Stability against breakup of charges (+5, −1, −1, −1, −2) of masses (3, 1.5, 1.5, 1.5, 1) in a plane

Five point charges move in a continuous plane, with H = Σ pᵢ²/2mᵢ + Σᵢ<ⱼ qᵢqⱼ/rᵢⱼ and ħ = 1. Particles 1 to 5 have charges +5, −1, −1, −1, −2 and masses 3, 1.5, 1.5, 1.5, 1. E is the bottom of the spectrum, at zero total momentum. No exclusion principle is imposed, as if identical particles were bosons or all had different internal states. Labels such as 12 name groups of particles. Is there a bound state, and by how much?

All bounds are rounded outwards (lower ones down, upper ones up). Percentages come from the printed numbers and, except the first trial function's, are rounded down.

By the HVZ theorem the continuum starts at the lowest breakup into two fragments. A trial energy proves binding only against lower bounds on those. A fragment with no attraction counts as 0, and a pair with attraction −g/r and ν = 1/mᵢ + 1/mⱼ has −2g²/ν. Triples are bounded below by a verified local energy (Barta) or by their pairs, and quadruples by a splitting into triples. Upper bounds come from Gaussians or from their own breakups. Rounded outwards:
12, 13, 14: g = 5, ν = 1, energy −50
15: g = 10, ν = 4/3, energy −150
123, 124, 134: [−90.148, −89.900], at least 79% below its pair 12
125, 135, 145: [−175.614, −175.188], at least 16% below its pair 15
1234: [−121.378, −119.965]
1235, 1245, 1345: [−194.506, −192.206]

The breakups, up to symmetry, are:
fragments | their charges | energy
1235 + 4 | +1, −1 | [−194.506, −192.206]
125 + 34 | +2, −2 | [−175.614, −175.188]
234 + 15 | −3, +3 | −150
1234 + 5 | +2, −2 | [−121.378, −119.965]
123 + 45 | +3, −3 | [−90.148, −89.900]
235 + 14 | −4, +4 | −50
2345 + 1 | −5, +5 | 0
The lowest is 1235 + 4. If the lowest breakup has oppositely charged fragments, their 1/r tail binds them. Here every breakup is of that type. So the system is bound whatever a trial function gives.

A first trial function is exp(−Σ aᵢⱼrᵢⱼ²), with a₁₂ = a₁₃ = a₁₄ = 11, a₁₅ = 84 and the rest zero. Its kinetic energy is Σaν ≈ (3 × 11 × 1 + 84 × 4/3) ≈ 145.0. Each ⟨1/r⟩ is √(2π/Ω), where Ω is the pair's resistance in a network of conductances aᵢⱼ: Ω₁₂ = Ω₁₃ = Ω₁₄ = 0.09091, Ω₁₅ = 0.01190, Ω₂₃ = Ω₂₄ = Ω₃₄ = 0.1818, Ω₂₅ = Ω₃₅ = Ω₄₅ = 0.1028. The potential energy is −15 × 8.314 − 10 × 22.98 + 3 × 5.879 + 6 × 7.818 ≈ −290.0. The total, about −145.0, is 25% short of −194.506.

Sums of such Gaussians, symmetrized and with every aᵢⱼ locally optimized as a random search adds terms, under a growing cap on their widths, give in ball arithmetic the upper bounds U. Margins are relative, and rounded down.
Gaussians | U | margin below −194.506 | below −192.206 (no proof) | seconds
1 | −156.4 | −19.6% | −18.7% | 0.02
4 | −195.4 | 0.459% | 1.66% | 0.09
12 | −201.0 | 3.33% | 4.57% | 0.5
35 | −201.965 | 3.83% | 5.07% | 1.5
100 | −202.092 | 3.90% | 5.14% | 5.4
300 | −202.105 | 3.90% | 5.15% | 35

U first passes −194.506 with four Gaussians. The system is bound, by at least 7.59. A separate splitting of H into triples gives E ≥ −208.48, so the binding energy is at most 16.3.

In the last trial state (⟨1/r⟩ is rounded so as to raise the energy, and ⟨r⟩ is uncertified):
pairs | qᵢqⱼ | ⟨1/r⟩ | ⟨r⟩ | ⟨r⟩ of the pair alone
12, 13, 14 | −5 | 13.808 | 0.162 | 0.100
15 | −10 | 28.026 | 0.0736 | 0.0667
23, 24, 34 | +1 | 7.4727 | 0.236 | –
25, 35, 45 | +2 | 10.128 | 0.181 | –